Squares of differential operators for a position-dependent mass

(a) On the line, with p = −i d/dx, let H = (1/2)px²p + p² + 4x² − x. Enclose E₀, the infimum of ⟨H⟩.
(b) As in (a), with H = 2px²p + p² + 4x² − x.

Bounds are rounded outwards (lower ones down, upper ones up). Gaps and percentages come from the rounded numbers as printed.

(a) H is real, so take ψ real. Products are reduced by parts: ∫fψψ′ = −½∫f′ψ².

The squares
  (1/2)‖xψ′‖² = ⟨(1/2)px²p⟩
  ‖ψ′ + 2xψ − (1/4)ψ‖² = ⟨p² + 4x² − x − 31/16⟩
add up to ⟨H − 31/16⟩, so E₀ ≥ 31/16 > 1.937.

Mixing xψ′ into the squares does better:
  (1/2)‖xψ′ + (1/2)ψ‖² = ⟨(1/2)px²p − 1/8⟩
  ‖ψ′ + 2xψ − (1/4)ψ‖² = ⟨p² + 4x² − x − 31/16⟩
These add up to ⟨H − 33/16⟩, so E₀ ≥ 33/16 > 2.062.

The state e^(−(x − 1/6)²) has ⟨px²p⟩ = 7/9, ⟨p²⟩ = 1, ⟨x²⟩ = 5/18 and ⟨x⟩ = 1/6, so E₀ ≤ 7/18 + 1 + 10/9 − 1/6 = 7/3 < 2.334.

So 2.062 ≤ E₀ ≤ 2.334, a gap of 13% of the height above the least value of H's Weyl symbol (2.11). Numerically (uncertified) E₀ ≈ 2.3000. On the same scale the lower bounds 1.937 and 2.062 miss it by 17% and 11%, and the upper by 1.6%.

(b) The squares
  2‖xψ′‖² = ⟨2px²p⟩
  ‖ψ′ + 2xψ − (1/4)ψ‖² = ⟨p² + 4x² − x − 31/16⟩
add up to ⟨H − 31/16⟩, so E₀ ≥ 31/16 > 1.93.

Mixing xψ′ into the squares does better:
  2‖xψ′ + (5/32)xψ + (1/2)ψ‖² = ⟨2px²p + (25/512)x² − (5/16)x − 1/2⟩
  ‖ψ′ + (31/16)xψ − (3/16)ψ‖² = ⟨p² + (961/256)x² − (93/128)x − 487/256⟩
  (101/512)‖xψ + (10/101)ψ‖² = ⟨(101/512)x² + (5/128)x + 25/12928⟩
These add up to ⟨H − 62065/25856⟩, so E₀ ≥ 62065/25856 > 2.40.

The state e^(−x²) has ⟨px²p⟩ = 3/4, ⟨p²⟩ = 1, ⟨x²⟩ = 1/4 and ⟨x⟩ = 0, so E₀ ≤ 3/2 + 1 + 1 = 7/2 = 3.5.

So 2.40 ≤ E₀ ≤ 3.50, a gap of 47% of the height above the least value of H's Weyl symbol (2.32). Numerically (uncertified) E₀ ≈ 3.260. On the same scale the lower bounds 1.93 and 2.40 miss it by 57% and 37%, and the upper by 10%.